A one-dimensional mixture of two Bose gases and two Fermi gases with contact repulsion

Spinless particles fill an infinite line, with ħ = 1, total density 1 and pair potentials λc δ(x − x′). We bound the ground-state energy per particle, E, at λ = 0.02, 0.1, 1 and 10.

Species | Density | Mass | c with A | c with B | c with C | c with D
A (boson) | 0.4 | 1 | 5 | 2 | 0 | 4
B (boson) | 0.3 | 1 | 2 | 8 | 3 | 0
C (fermion) | 0.2 | 0.5 | 0 | 3 | – | 1
D (fermion) | 0.1 | 1 | 4 | 0 | 1 | –

Bounds on E and e(γ) are rounded outwards (lower ones down, upper ones up). Gaps come from the printed numbers.

A Lieb–Liniger gas of density n, inverse mass μ and coupling g has the energy density μn³e(γ)/2, with γ = g/(μn). Here e rises from γ at weak coupling to π²/3, and is enclosed from its integral equation, at the unrounded γ. The lowest state of any symmetry is bosonic, so this is a lower bound for any set of species that share μ and g. Split H into such pieces, where the μ's of those that hold a species add to at most its 1/mass, and the g's of those that hold a pair to at most its λc. The pieces' energies add to a lower bound. Like fermions never meet, so their coupling counts as ∞.

λ | Piece | n | μ | g | γ | e(γ) ≥ | Energy
0.02 | AB | 0.7 | 0.57 | 0.04 | 0.100 | 0.08742 | 0.00855
0.02 | AD | 0.5 | 0.429 | 0.06 | 0.280 | 0.2219 | 0.00595
0.02 | BC | 0.5 | 0.089 | 0.06 | 1.35 | 0.7987 | 0.00444
0.02 | CD | 0.3 | 0.011 | 0.02 | 6.06 | 1.926 | 0.00029
0.02 | B | 0.3 | 0.341 | 0.06 | 0.587 | 0.4178 | 0.00192
0.02 | C | 0.2 | 1.9 | ∞ | ∞ | 3.289 | 0.02500
0.02 | D | 0.1 | 0.56 | ∞ | ∞ | 3.289 | 0.00092
So E ≥ 0.0470. Unused coupling: AD 0.02.
0.1 | AB | 0.7 | 0.39 | 0.2 | 0.733 | 0.5007 | 0.03349
0.1 | AD | 0.5 | 0.606 | 0.3 | 0.990 | 0.6342 | 0.02402
0.1 | BC | 0.5 | 0.3 | 0.3 | 2.00 | 1.050 | 0.01969
0.1 | CD | 0.3 | 0.055 | 0.1 | 6.06 | 1.926 | 0.00143
0.1 | B | 0.3 | 0.31 | 0.3 | 3.23 | 1.409 | 0.00590
0.1 | C | 0.2 | 1.645 | ∞ | ∞ | 3.289 | 0.02164
0.1 | D | 0.1 | 0.339 | ∞ | ∞ | 3.289 | 0.00056
So E ≥ 0.1067. Unused coupling: AD 0.1.
1 | AB | 0.7 | 0.47 | 2 | 6.08 | 1.929 | 0.1555
1 | AD | 0.5 | 0.53 | 3 | 11.3 | 2.396 | 0.0794
1 | BC | 0.5 | 0.53 | 3 | 11.3 | 2.396 | 0.0794
1 | CD | 0.3 | 0.467 | 1 | 7.14 | 2.057 | 0.0130
1 | C | 0.2 | 1.003 | ∞ | ∞ | 3.289 | 0.0132
1 | D | 0.1 | 0.003 | ∞ | ∞ | 3.289 | 5×10⁻⁶
So E ≥ 0.340. Unused coupling: AD 1, BB 3.
10 | AB | 0.7 | 1 | 20 | 28.6 | 2.875 | 0.4931
10 | CD | 0.3 | 1 | 10 | 33.3 | 2.929 | 0.0395
10 | C | 0.2 | 1 | ∞ | ∞ | 3.289 | 0.0132
So E ≥ 0.545. Unused coupling: AA 30, AD 40, BB 60, BC 30.

From above, a group of species shares one Lieb–Liniger wavefunction, with μ averaged over its particles and g over its pairs. Groups that overlap are independent, and add the mean field λc n n′ for each two of their species. Separate domains divide the line; n is then the density inside one, and its energy is weighted by its share.

λ | Group | Domain (share) | n | μ | g | γ | e(γ) ≤ | Energy
0.02 | A | 1 (1) | 0.4 | 1 | 0.1 | 0.250 | 0.2010 | 0.00643
0.02 | B | 1 (1) | 0.3 | 1 | 0.16 | 0.533 | 0.3863 | 0.00522
0.02 | C | 1 (1) | 0.2 | 2 | ∞ | ∞ | 3.290 | 0.02632
0.02 | D | 1 (1) | 0.1 | 1 | ∞ | ∞ | 3.290 | 0.00165
Mean field adds 0.01200, so E ≤ 0.0517.
0.1 | A | 1 (1) | 0.4 | 1 | 0.5 | 1.25 | 0.7559 | 0.02419
0.1 | B | 1 (1) | 0.3 | 1 | 0.8 | 2.67 | 1.261 | 0.01702
0.1 | C | 1 (1) | 0.2 | 2 | ∞ | ∞ | 3.290 | 0.02632
0.1 | D | 1 (1) | 0.1 | 1 | ∞ | ∞ | 3.290 | 0.00165
Mean field adds 0.06000, so E ≤ 0.1292.
1 | A | 1 (0.58) | 20/29 | 1 | 5 | 7.25 | 2.071 | 0.1970
1 | C | 1 (0.58) | 10/29 | 2 | ∞ | ∞ | 3.290 | 0.0782
1 | B | 2 (0.42) | 5/7 | 1 | 8 | 11.2 | 2.390 | 0.1829
1 | D | 2 (0.42) | 5/21 | 1 | ∞ | ∞ | 3.290 | 0.0093
So E ≤ 0.468.
10 | A | 1 (0.59) | 40/59 | 1 | 50 | 73.8 | 3.119 | 0.2867
10 | C | 1 (0.59) | 20/59 | 2 | ∞ | ∞ | 3.290 | 0.0756
10 | B | 2 (0.41) | 30/41 | 1 | 80 | 109 | 3.173 | 0.2548
10 | D | 2 (0.41) | 10/41 | 1 | ∞ | ∞ | 3.290 | 0.0098
So E ≤ 0.627.

Method | λ = 0.02 | λ = 0.1 | λ = 1 | λ = 10
E ≥, pieces of one species (0.03 s per λ) | 0.0396 | 0.0691 | 0.145 | 0.173
E ≥, pieces of up to two species (0.07 s) | 0.0470 | 0.1067 | 0.340 | 0.545
E ≥, pieces of up to three species (0.07 s) | 0.0470 | 0.1067 | 0.340 | 0.545
E ≥, pieces of up to four species (0.07 s) | 0.0470 | 0.1067 | 0.340 | 0.545
E ≤, all independent | 0.0517 | 0.1292 | 0.746 | 6.174
E ≤, one group | 1.9740 | 1.9740 | 1.974 | 1.974
E ≤, all apart | 0.2369 | 0.4885 | 1.305 | 1.830
E ≤, best grouping | 0.0517 | 0.1292 | 0.468 | 0.627
best gap/upper bound | 9.1% | 17% | 27% | 13%